Four electrons on a sphere around a monopole

Four electrons move on a continuous sphere of radius R = 1.5 bohr, pierced evenly by three flux quanta (all Landau levels, no Zeeman term). In units of R and ħ²/mR², and with kinetic momenta π, H = Σ½πᵢ² + ΣV over six pairs, with V = 1.5/r along the chord r. E is the lowest level with S = 1, L = 1.

Bounds are rounded outwards (lower ones down, upper ones up). Gaps come from the printed numbers.

Shells l = 3/2, 5/2, 7/2, 9/2, … have energies 0.75, 3.25, 6.75, 11.25, … This symmetry first occurs in the configuration (3/2)⁴, and has 1, 4, 8, 2, 6, 13, 2, … multiplets at kinetic energies 3, 5.5, 8, 9, 10.5, 11.5, 13, … So r ≤ 2 gives E ≥ 3 + 6 × 0.75 = 7.5.

In Legendre polynomials 1/r = ΣPₖ and r = 4/3 − (4/5)P₁ − (4/21)P₂ − (4/45)P₃ − … By exchange symmetry and angular momentum J, that state and the first of some other symmetries have these numbers of pairs.
pair | J | ⟨1/r⟩ = ⟨P₀⟩ + ⟨P₁⟩ + … | ⟨r⟩ | S = 1, L = 1 | S = 2, L = 0 | S = 1, L = 2 | S = 0, L = 0
(3/2)², antisymmetric | 0 | 1 − 3/5 + 1/5 − 1/35 = 4/7 | 16/9 | 1/2 | 1 | 1 | 5/2
(3/2)², antisymmetric | 2 | 1 − 3/25 − 3/25 − 1/175 = 132/175 | 2288/1575 | 7/2 | 5 | 3 | 1/2
(3/2)², symmetric | 1 | 1 − 11/25 + 1/25 + 3/175 = 108/175 | 176/105 | 13/10 | 0 | 3/5 | 9/10
(3/2)², symmetric | 3 | 1 + 9/25 + 1/25 + 1/1225 = 1716/1225 | 2288/2205 | 7/10 | 0 | 7/5 | 21/10
For S = 1, L = 1, first order is 3 + 1.5 × (0.2857 + 2.6400 + 0.8023 + 0.9806), so E ≤ 10.063. Bazley's V ≥ Π(ΠV⁻¹Π)⁻¹Π, with Π projecting on this configuration, puts 1/⟨r⟩ for ⟨1/r⟩, giving 3 + 1.5 × (0.2813 + 2.4093 + 0.7756 + 0.6746) ≈ 9.211, but the untouched levels start at 5.5, so only that much is proved.

Projecting V + c on all products under a kinetic cut leaves the others above cut − 6c. For example 1/(V + 1.9) ≈ 0.318 − 0.0916P₁ − 0.0519P₂ − 0.0332P₃ − … Against Rayleigh–Ritz there, relative to the Coulomb shift 6.75:
cut | multiplets | c | lower | upper | gap | time
8 | 5 | 0 | 8.000 | 9.865 | 28% | 50 ms
10.5 | 15 | 0.1 | 9.604 | 9.789 | 2.7% | 90 ms
13 | 34 | 0.5 | 9.658 | 9.764 | 1.6% | 0.21 s
16.5 | 69 | 1.1 | 9.686 | 9.753 | 0.99% | 0.65 s
21.5 | 144 | 1.9 | 9.701 | 9.748 | 0.70% | 2.7 s
At the last cut c = 0 would give 9.684. Altogether 9.701 ≤ E ≤ 9.748. In the trial state's main configurations, the projected (and trial) state has weight 0.953 (0.940) in (3/2)⁴, 0.034 (0.043) in (3/2)³(5/2), 0.010 (0.012) in (3/2)²(5/2)² and 0.002 (0.002) in (3/2)²(5/2)(7/2), and its pairs average P₁ ≈ −0.204 (−0.206), P₂ ≈ −0.067 (−0.071) and P₃ ≈ −2×10⁻⁵ (−0.001).

The same method encloses those other symmetries' lowest levels.
symmetry | first in | first order | lowest level | against E
S = 2, L = 0 | (3/2)⁴ | 3 + 1.5 × (0.5714 + 3.7714) ≈ 9.514 | [9.432, 9.443] | 0.258 to 0.316 below
S = 1, L = 2 | (3/2)⁴ | 3 + 1.5 × (0.5714 + 2.2629 + 0.3703 + 1.9611) ≈ 10.749 | [10.08, 10.21] | 0.332 to 0.509 above
S = 0, L = 0 | (3/2)⁴ | 3 + 1.5 × (1.4286 + 0.3771 + 0.5554 + 2.9417) ≈ 10.954 | [10.16, 10.34] | 0.412 to 0.639 above